Temple's bound by hand for the lowest Pᵉ level of charges −2, −1, +9 with masses 2, 1, ∞

Particles 1, 2 and 3 have charges −2, −1, +9 and masses 2, 1, ∞, and move in continuous space. With ħ = 1,
H = p₁²/4 + p₂²/2 − 18/r₁ − 9/r₂ + 2/r₁₂,
where r₁ and r₂ are measured from particle 3.
The Pᵉ sector has L = 1 and even parity. It has no s orbitals, so its continuum starts at E∞ = −81, the 2p energy of the pair (1, 3). Enclose its lowest level E₁ with a single exponential, relative to the binding energy B = E∞ − E₁.

Bounds are rounded outwards (lower ones down, upper ones up). Gaps and the final percentages come from the printed numbers.

The next level. Removing the positive term 2/r₁₂ lowers the first levels to −91.125 (2p2p), −85.5 (2p3p) and −83.5312… (2p4p). On 2p2p and 2p3p, r₁₂ has the matrix D ≈ [0.57565, −0.19185; −0.19185, 1.3979], and by Cauchy–Schwarz 1/r₁₂ is at least the operator that is D⁻¹ on them and 0 elsewhere (Bazley's projection). Adding 2D⁻¹ to their energies gives [−87.4841, 0.4997; 0.4997, −84.0007], with eigenvalues −87.554 and −83.930. 2p4p and the higher states stay put, so, rounding down, E₂ ≥ −83.94. With no level in between, (H − E₁)(H + 83.94) ≥ 0, which is Temple's E₁ ≥ ⟨H⟩ − σ²/(−83.94 − ⟨H⟩) for a state with ⟨H⟩ < −83.94 and variance σ².

An uncorrelated function. Take φ = A exp(−18r₁ − 3.6r₂), with wⱼ = xⱼ + iyⱼ, A = w₁z₂ − z₁w₂ and θᵢ the angle at particle i:
Hφ/φ = −87.48 − 1.8/r₂ + 2/r₁₂.
Here ⟨1/r₂⟩ = 1.8 and ⟨1/r₁₂⟩ = 1501/864, so ⟨H⟩ ≈ −87.48000 − 3.24000 + 3.47454 = −87.24546, which rounds up to −87.2454. Also ⟨1/r₁₂²⟩ = 923/256 + (625/3072) ln(5) ≈ 3.9329, ⟨1/r₂²⟩ = 4.32 and ⟨1/(r₂r₁₂)⟩ = 4.0125. The covariances of 1/r₂ and 1/r₁₂ are
[1.0800, 0.88542; 0.88542, 0.91480].
Weighted by the coefficients in Hφ/φ, the diagonal gives 3.4992 + 3.6592 and the cross terms −6.3750, so σ² ≈ 0.7834. Subtracting 0.7834/3.3054 gives −87.4825 ≤ E₁ ≤ −87.2454.

A correlated function. Take φ = A exp(−18r₁ − 3.8r₂ + 0.15r₁₂):
Hφ/φ = −88.2368750 − 1.4/r₂ + 1.55/r₁₂ + 1.35 cos θ₁ + 0.57 cos θ₂.
Here ⟨1/r₂⟩ ≈ 1.8276826, ⟨1/r₁₂⟩ ≈ 1.7570409, ⟨cos θ₁⟩ ≈ 0.20356010 and ⟨cos θ₂⟩ ≈ 0.96423205, so ⟨H⟩ ≈ −88.2368750 − 2.5587556 + 2.7234134 + 0.2748061 + 0.5496123 = −87.2477988, which rounds up to −87.24779. The covariances of 1/r₂, 1/r₁₂, cos θ₁ and cos θ₂ are
[1.118, 0.9058, 0.1006, −0.04479; 0.9058, 0.9303, −0.008234, −0.03900; 0.1006, −0.008234, 0.1929, −0.004334; −0.04479, −0.03900, −0.004334, 0.004622].
Weighted by the coefficients in Hφ/φ, the diagonal gives 2.1913 + 2.2350 + 0.3516 + 0.0015 and the cross terms −4.3500, so σ² ≈ 0.429. Subtracting 0.429/3.30779 gives −87.3775 ≤ E₁ ≤ −87.24779.

For scale, a separate calculation with 91 Hylleraas terms gives −87.25313 ≤ E₁ ≤ −87.25301, whose upper end gives B ≈ 6.25. These are several choices of exp(−αr₁ − βr₂ + γr₁₂), some tuned on a coarse grid:
choice | α, β, γ | E₁ ≤ | σ² | E₁ ≥ | gap/B
hydrogenic | 18, 4.5, 0 | −86.8568 | 5.34 | −88.69 | 0.29
tuned for ⟨H⟩ at γ = 0 | 18, 3.6, 0 | −87.2454 | 0.7834 | −87.4825 | 0.038
tuned for Temple at γ = 0 | 18, 3.6, 0 | −87.2454 | 0.7834 | −87.4825 | 0.038
tuned for ⟨H⟩ | 18, 3.8, 0.15 | −87.24779 | 0.429 | −87.3775 | 0.021
tuned for Temple | 18, 3.8, 0.15 | −87.24779 | 0.429 | −87.3775 | 0.021
exact cusps | 18, 4.5, 2/3 | −87.1349 | 6.69 | −89.23 | 0.34

One more term, ψ = (1 + t f) A exp(−18r₁ − 3.8r₂ + 0.15r₁₂), with t chosen for the lower bound:
f | t | E₁ ≤ | σ² | E₁ ≥ | gap/B
r₁₂² | −0.039 | −87.2434 | 0.373 | −87.3564 | 0.018
r₁r₂ cos θ₃ | 0.095 | −87.2488 | 0.336 | −87.3504 | 0.016
r₂² | 0.12 | −87.2443 | 0.4244 | −87.3728 | 0.021
The table leaves out f = r₁₂, (r₁ − r₂)², r₁r₂, r₁, r₂ and (r₁₂ − r₂), each of which removes under 3% of the lower bound's error. For f = r₁r₂ cos θ₃, in Lehmann's form, E₁ ≥ −83.94 + ‖(H + 83.94)ψ‖²/⟨ψ|H + 83.94|ψ⟩ ≈ −83.94 − (11.3704 − 1.81790t + 9.41664t²)/(3.30780 + 0.0193723t − 0.143442t²), which at t = 0.095 is at least −87.3504.

Measured from −87.25301, that function's upper bound is 0.067% of B higher and its lower bound 1.6% lower, against 62% without repulsion. Bazley's small matrix itself gives E₁ ≥ −87.56, which is 4.9% lower.